Inner projections for two anyons with statistics parameter 2/5 in a trap, with dipolar repulsion

Two anyons in a plane gain the phase exp(iπα), α = 2/5, on exchange, and their wavefunction vanishes at contact. They have H = ½(p₁² + p₂² + r₁² + r₂²) + V in oscillator units, with V = 30/r³ at distance r. E is the second level with relative angular momentum −2 + α and an unexcited centre of mass.

Bounds are rounded outwards (lower ones down, upper ones up). Gaps come from the printed numbers.

Write the state as f(r) times the free r^(8/5) exp(−r²/4). On f, H = 18/5 + K + V, and means ⟨…⟩ have the weight r^(21/5) exp(−r²/2). Here Krᵏ = k rᵏ − k(k + 16/5) rᵏ⁻², so Kr = −(21/5)/r + r, Kr² = −52/5 + 2r², Kr³ = −(93/5)r + 3r³ and Kr⁴ = −(144/5)r² + 4r⁴. Its levels are 0, 2, 4, 6, 8, … ⟨Krᵏ⟩ = 0 and ⟨r⟩ = μ = √2 Γ(31/10)/Γ(13/5) ≈ 2.173930 give ⟨r⁻¹⟩ = (5/21)μ, ⟨r²⟩ = 26/5, ⟨r³⟩ = (31/5)μ, ⟨r⁴⟩ = 936/25, ⟨r⁵⟩ = (1271/25)μ, ⟨r⁶⟩ = 43056/125, ⟨r⁷⟩ = (64821/125)μ, ⟨r⁸⟩ = 2411136/625, ⟨r⁹⟩ = (3954081/625)μ, ⟨r¹⁰⟩ = 159134976/3125 and ⟨r¹¹⟩ = (280739751/3125)μ.

Schwarz's inequality gives V ≥ |g⟩⟨g|/⟨g²/V⟩ for any g. Choosing g = (K − ε)f makes this weaker repulsion solvable: it lifts as many of K's levels above ε as the quadratic form G = ⟨fg⟩ + ⟨g²/V⟩ has negative directions. Try f = 1 − (5/26)r², with Kf = 2 − (5/13)r² and 1/V = r³/30:
⟨f²⟩ = ⟨1 − (5/13)r² + (25/676)r⁴⟩ = 1 − 2 + 18/13 = 5/13
⟨r³f²⟩ = ⟨r³ − (5/13)r⁵ + (25/676)r⁷⟩ = (31/5)μ − (1271/65)μ + (64821/3380)μ = (3937/676)μ.
So G ≈ 0.42203(ε − 2)² − 0.38462(ε − 2), negative from 2.000 to 2.911. Hence E − 18/5 ≥ 2.911.

At ε = 4.297, two of three levels must be lifted:
f = 1 − 0.2946r − 0.043r² − 0.03123r³ + 0.0118r⁴
g ≈ 1.23732/r − 3.8498 + 1.55217r − 0.241069r² + 0.0405053r³ − 0.0035046r⁴ (used unrounded)
⟨fg⟩ ≈ −0.1888
⟨g²/V⟩ ≈ 0.1325;
f = 1 − 1.865r − 1.208r² + 3.473r³ − 0.9006r⁴
g = 7.833/r + 8.2662 − 58.448895r + 28.712056r² − 4.504481r³ + 0.2674782r⁴
⟨fg⟩ ≈ −99.8718
⟨g²/V⟩ ≈ 99.8093.
G ≈ [[−0.0563, −0.000113], [−0.000113, −0.0625]] is negative definite, so E − 18/5 ≥ 4.297. Bazley's projection on 2, 3, 4, 8 and 16 of K's eigenfunctions gives 4.000, 4.212, 4.263, 4.2961 and 4.297925.

Building f from the first n of 1, r, r², …, with Rayleigh–Ritz in the same, encloses E − 18/5. Gaps are relative to V's shift of this level, about 2.30.
n | lower | upper | gap | time
3 | 3.99 | 6.46 | 107% | 10 ms
4 | 3.99 | 4.43 | 19% | 10 ms
6 | 4.29782 | 4.29800 | 0.0078% | 20 ms
8 | 4.297941 | 4.297958 | 0.00074% | 30 ms
12 | 4.29794352 | 4.29794404 | 2.3×10⁻⁵% | 60 ms
16 | 4.297943917 | 4.297943934 | 7.4×10⁻⁷% | 0.10 s
So 7.897943917 ≤ E ≤ 7.897943934.